Sum-rule bounds on the polarizability of AsN

AsN has a bond of 1.61 Å, with z pointing from As to N. Ĥ is the Coulomb Hamiltonian of 8 electrons (32 more are frozen) in 8 orbitals: 9σ² 10σ² 4π⁴ of Hartree–Fock (RHF) in aug-cc-pVDZ, and the 4 virtual combinations spanning their coupled response to an electric field along z. Its rounded integrals define a finite-basis problem, not the continuum one. Energies are in Eh, with totals counted from E(RHF) = −2288.557 Eh. The Fock levels are 9σ −0.669 (62% on As), 10σ −0.462 (56% on N), 4π −0.416 (55% on N), v₁ 0.062, v₂ 0.173 and v₃ 0.427. Percentages are uncertified weights of orbitals on atoms and, below, of vectors in excitations i → a of the RHF determinant (only the largest are listed).

ψ is the lowest of 492 ¹A₁ states (in C₂v). An excited state n, at ω above it, has strength s = |⟨n|Z|ψ⟩|², where Z sums the electrons' coordinates. Bound α_zz = 2Σs/ω in atomic units, from the sums m_k = Σsωᵏ, which are expectation values in ψ, and a sharp floor under ω. Bounds are rounded outwards. Widths are taken from the printed bounds; other table entries, intermediate steps and diagnostics use unrounded values.

Z takes ψ into 491 excited ¹A₁ states, as 56% 4π → v₁ and 33% 10σ → v₂. The lowest (95% 4π → v₁) has ω ≥ Δ = 0.225. Both ψ and Δ come from an untimed diagonalization, and are then verified. The sums are m₀ = 8.73368, m₁ = 3.60698, m₂ = 1.52081 and m₃ = 0.671727. Putting every ω at Δ gives Unsöld's α_zz ≤ 2m₀/Δ = 17.467/0.225 ≈ 77.7. The mean is a₁ = m₁/m₀ = 0.41300, so by convexity α_zz ≥ 17.467/0.41300 ≈ 42.2. With the variance b₁² = m₂/m₀ − a₁² ≈ 0.00357, the worst case is a 2×2 matrix with elements a₁, b₁ and a* that has one level at Δ. That needs a* = 0.225 + 0.00357/(0.41300 − 0.225) ≈ 0.2440, so α_zz ≤ 17.467/(0.41300 − 0.00357/0.2440) ≈ 43.9. From m₃ the true element is a₂ ≈ 0.9884, and 17.467/(0.41300 − 0.00357/0.9884) ≈ 42.66 is a lower bound again. In general the sums through m_2k fix k Lanczos steps, and α_zz = 2m₀/(a₁ − b₁²/(a₂ − b₂²/…)). As the derivatives of 1/ω alternate in sign, this is too low when cut off after a_k (Gauss), and too high when closed by the a* that puts a pole at Δ (Radau):
k | a_k | b_k | a* | α_zz ≥ | ≤ | width/middle
1 | 0.4130 | 0.05971 | 0.2440 | 42.2 | 43.9 | 3.9%
2 | 0.9884 | 0.4638 | 0.5139 | 42.66 | 42.95 | 0.68%
3 | 1.510 | 0.8141 | 0.8905 | 42.730 | 42.817 | 0.20%
4 | 1.875 | 0.9045 | 1.056 | 42.754 | 42.786 | 0.075%
5 | 2.242 | 1.020 | 1.102 | 42.762 | 42.775 | 0.030%

The 5 steps take 2 ms. At k = 2, Gauss puts the rounded strengths 8.643 at 0.407 and 0.091 at 0.995, and Radau 0.240 at 0.225, 8.464 at 0.415 and 0.030 at 1.275. The uncertified spectrum's main lines are 0.669 at 0.336 (58% 4π → v₁), 7.74 at 0.411 (57% 10σ → v₂) and 0.123 at 0.470 (93% 4π² → v₁²). Radau's pole at Δ gives 5.0% of its bound, but that level is dark. The upper side has 64% of the unrounded slack. The oscillator strengths sum to 2m₁ = 7.21, against 8 active electrons.

For comparison, coupled Hartree–Fock with all electrons and all of aug-cc-pVDZ gives α_zz = 43.3 (uncertified). At a frequency ν < 0.225, 2/ω becomes 1/(ω − ν) + 1/(ω + ν). At k = 5, the ν² coefficient of α_zz lies in [261.4, 263.3], and α_zz(ν) in:
ν | k = 1 | k = 2 | k = 5
0.068 | [43.4, 45.5] | [43.88, 44.29] | [44.007, 44.031]
0.14 | [47.7, 52.7] | [48.3, 49.6] | [48.60, 48.72]
0.2 | [55.2, 80.7] | [56.2, 63.3] | [56.7, 57.9]